Two bosons on a ring with two barriers

Two bosons (ħ = m = 1) move in the continuum on a ring of circumference 6, with −3 ≤ x ≤ 3, in the potential v(x) = 2χ[−1.5, −0.5] + 2χ[0.75, 1.25], where χ is 1 on its interval and 0 elsewhere. They have the Rydberg-dressed repulsion w(r) = 0.5/[1 + r⁶] along the chord r = (6/π)|sin(πΔx/6)|. E is the lowest level without flux. What does a flux Φ of half a quantum do?

Bounds, including those on w and one-particle levels, are rounded outwards (lower ones down, upper ones up). Tabulated gaps come from the printed numbers.

The lowest one-particle levels are:
Φ | orbital | free wavenumber | energy to first order in v | certified at least
0 | 1 | 0 | 0 + 0.500 | 0.244
0 | 2, 3 | ±(1/3)π | 0.548 + 0.500 ± 0.240 | 0.860, 1.082
0 | 4, 5 | ±(2/3)π | 2.193 + 0.500 ± 0.138 | 2.528, 3.001
½ | 1, 2 | ±(1/6)π | 0.137 + 0.500 ± 0.276 | 0.262, 0.711
Dropping w gives E ≥ 2 × 0.244 = 0.488, and w ≥ w(6/π) ≥ 0.010 raises that to 0.498.

A preliminary trial state gives E ≤ 0.75. Bazley's inequality w ≥ P[P(w + c)⁻¹P]⁻¹P − c holds for any projection P and shift c > 0. If P keeps the orbital products with energy under the cutoff 0.75 + c, all others stay at or above 0.75, and a finite matrix gives the bound. For the orbitals (1,1) alone, ⟨w⟩ ≈ 0.289 would become 1/1.955 − 0.3 ≈ 0.212 at c = 0.3. The cutoff 1.05 keeps one state and gives 0.700. The final trial state's main configurations in the first eight orbitals have these uncertified weights.
orbitals | energy | in that matrix's lowest state | in the final trial state
(1,1) | 2 × 0.244 = 0.488 | 1.0000 | 0.9583
(1,2) | 0.244 + 0.860 = 1.104 | left out | 0.0240
(1,3) | 0.244 + 1.082 = 1.326 | left out | 0.0072
(2,2) | 2 × 0.860 = 1.720 | left out | 0.0049
(3,3) | 2 × 1.082 = 2.164 | left out | 0.0038
(2,3) | 0.860 + 1.082 = 1.942 | left out | 0.0010
(1,4) | 0.244 + 2.528 = 2.772 | left out | 0.0005
all others | – | under 0.0005 | 0.0003

Rayleigh–Ritz gives upper bounds, and gaps are relative to w's effect, 0.256.
c | cutoff | states | lower | upper | gap | time
0.3 | 1.05 | 1 | 0.700 | 0.778 | 30% | 20 ms
1 | 1.75 | 4 | 0.736 | 0.754 | 7.0% | 20 ms
3 | 3.75 | 10 | 0.7431 | 0.7445 | 0.55% | 20 ms
10 | 10.75 | 32 | 0.74357 | 0.74372 | 0.059% | 30 ms
30 | 30.75 | 94 | 0.743612 | 0.743672 | 0.023% | 30 ms
So 0.743612 ≤ E ≤ 0.743672. Even without w, the enclosures of the orbital energies would leave a gap of 4.1×10⁻⁵. The trial state has ⟨w⟩ ≈ 0.218 and largest natural occupations 1.976, 0.017, 0.007, under 0.001.

The same method encloses the other state.
state | bound without w | main orbitals and weight | lower | upper | minus E
lowest level at Φ = ½ | 0.524 | (1,1), 97% | 0.815836 | 0.815881 | [0.072164, 0.072269]
The flux raises the ground state by between 0.072164 and 0.072269.

Other repulsions give:
w | ground state at Φ = 0 | at Φ = ½ | shift
0.05/[1 + r⁶] | [0.51725, 0.51731] | [0.55687, 0.55691] | [0.03956, 0.03966]
0.125/[1 + r⁶] | [0.55896, 0.55901] | [0.60296, 0.60300] | [0.04395, 0.04404]
0.25/[1 + r⁶] | [0.62509, 0.62515] | [0.67734, 0.67739] | [0.05219, 0.05230]
0.75/[1 + r⁶] | [0.84265, 0.84273] | [0.93772, 0.93778] | [0.09499, 0.09513]